The spectral gap from a supersymmetric partner

(a) On the line let W = x³/4 − x²/4 + x/2 and H₋ = −d²/dx² + W² − W′. Bound the gap Δ above its ground state.
(b) As in (a), with W = 3x³ − x²/4 + x/2.

Bounds are rounded outwards (lower ones down, upper ones up). Percentages come from the rounded numbers as printed.

(a) With Q = d/dx + W, H₋ = Q†Q annihilates the normalizable exp(−∫W). QQ† has the same spectrum without that zero, so Δ is the lowest level of H = QQ† = −d²/dx² + V, with V = W² + W′. Here V = x⁶/16 − x⁵/8 + 5x⁴/16 − x³/4 + x² − x/2 + 1/2.

As H = H₋ + 2W′ and
  2W′ − 5/6 = 3x²/2 − x + 1/6 = (3/2)(x − 1/3)² ≥ 0
the Bakry–Émery bound is Δ ≥ 5/6 > 0.833.

For real w(x), integrating ‖ψ′ + wψ‖² by parts gives H = A†A + U, with A = d/dx + w and U = V + w′ − w². As A†A ≥ 0, Δ ≥ inf U, and a number lies under U if the difference can be written with no negative term.

With w = ax, U = x⁶/16 − x⁵/8 + 5x⁴/16 − x³/4 + (1 − a²)x² − x/2 + a + 1/2, and inf U is largest near a = 0.828. For w = 2x/3,
  w′ = 2/3 and w² = 4x²/9
  U = x⁶/16 − x⁵/8 + 5x⁴/16 − x³/4 + 5x²/9 − x/2 + 7/6
  U − 1 = (1/16)x⁴(x − 1)² + (1/4)x²(x − 1/2)² + (3/8)(x − 2/3)² + 17x²/144 ≥ 0
so Δ ≥ 1.

With w = bx + a, U = x⁶/16 − x⁵/8 + 5x⁴/16 − x³/4 + (1 − b²)x² − (2ab + 1/2)x − a² + b + 1/2, and inf U is largest near a = −0.284 and b = 1.07. For w = 11x/10 − 3/10,
  w′ = 11/10 and w² = 121x²/100 − 33x/50 + 9/100
  U = x⁶/16 − x⁵/8 + 5x⁴/16 − x³/4 − 21x²/100 + 4x/25 + 151/100
  U − 17/12 = (1/16)x⁴(x − 1)² + (1/4)(x² − x/2 − 3/5)² + (3/400)(x + 2/3)² + x²/50 ≥ 0
so Δ ≥ 17/12 > 1.416.

No orthogonality is needed for an upper bound on the partner. Take ψ = φ = e^(−2(x − 1/4)²/3), so that ψ′/φ = 1/3 − 4x/3. Averaging over the normalized φ², x is Gaussian with mean 1/4 and variance 3/8, so ⟨x⟩ = 1/4, ⟨x²⟩ = 7/16, ⟨x³⟩ = 19/64, ⟨x⁴⟩ = 145/256, ⟨x⁵⟩ = 601/1024 and ⟨x⁶⟩ = 4951/4096. Then
  kinetic = ⟨16x²/9 − 8x/9 + 1/9⟩ = 7/9 − 2/9 + 1/9 = 2/3
  potential = ⟨x⁶/16 − x⁵/8 + 5x⁴/16 − x³/4 + x² − x/2 + 1/2⟩ = 4951/65536 − 601/8192 + 725/4096 − 19/256 + 7/16 − 1/8 + 1/2 = 60127/65536
and Δ ≤ 2/3 + 60127/65536 < 1.585.

So 1.416 ≤ Δ ≤ 1.585, a gap of 11% of Δ itself. Numerically (uncertified) Δ ≈ 1.5735. On the same scale the lower bounds 0.833, 1.000 and 1.416 miss it by 47%, 36% and 10%, and the upper by 0.73%.

(b) Here V = 9x⁶ − 3x⁵/2 + 49x⁴/16 − x³/4 + 37x²/4 − x/2 + 1/2.

As H = H₋ + 2W′ and
  2W′ − 71/72 = 18x² − x + 1/72 = 18(x − 1/36)² ≥ 0
the Bakry–Émery bound is Δ ≥ 71/72 > 0.986.

With w = ax, U = 9x⁶ − 3x⁵/2 + 49x⁴/16 − x³/4 + (37/4 − a²)x² − x/2 + a + 1/2, and inf U is largest near a = 3.15. For w = 3x,
  w′ = 3 and w² = 9x²
  U = 9x⁶ − 3x⁵/2 + 49x⁴/16 − x³/4 + x²/4 − x/2 + 7/2
  U − 27/8 = 9x⁴(x − 1/12)² + (x − 1/3)²[3(x + 7/24)² + 469/576] + (1/72)(x + 2/3)² ≥ 0
so Δ ≥ 27/8 = 3.375.

Take ψ = φ = e^(−2x²), so that ψ′/φ = −4x. Averaging over the normalized φ², x is Gaussian with mean 0 and variance 1/8, so ⟨x⟩ = 0, ⟨x²⟩ = 1/8, ⟨x³⟩ = 0, ⟨x⁴⟩ = 3/64, ⟨x⁵⟩ = 0 and ⟨x⁶⟩ = 15/512. Then
  kinetic = ⟨16x²⟩ = 2
  potential = ⟨9x⁶ − 3x⁵/2 + 49x⁴/16 − x³/4 + 37x²/4 − x/2 + 1/2⟩ = 135/512 + 147/1024 + 37/32 + 1/2 = 2113/1024
and Δ ≤ 2 + 2113/1024 = 4161/1024 < 4.064.

So 3.375 ≤ Δ ≤ 4.064, a gap of 17% of Δ itself. Numerically (uncertified) Δ ≈ 4.0112. On the same scale the lower bounds 0.986 and 3.375 miss it by 75% and 16%, and the upper by 1.3%.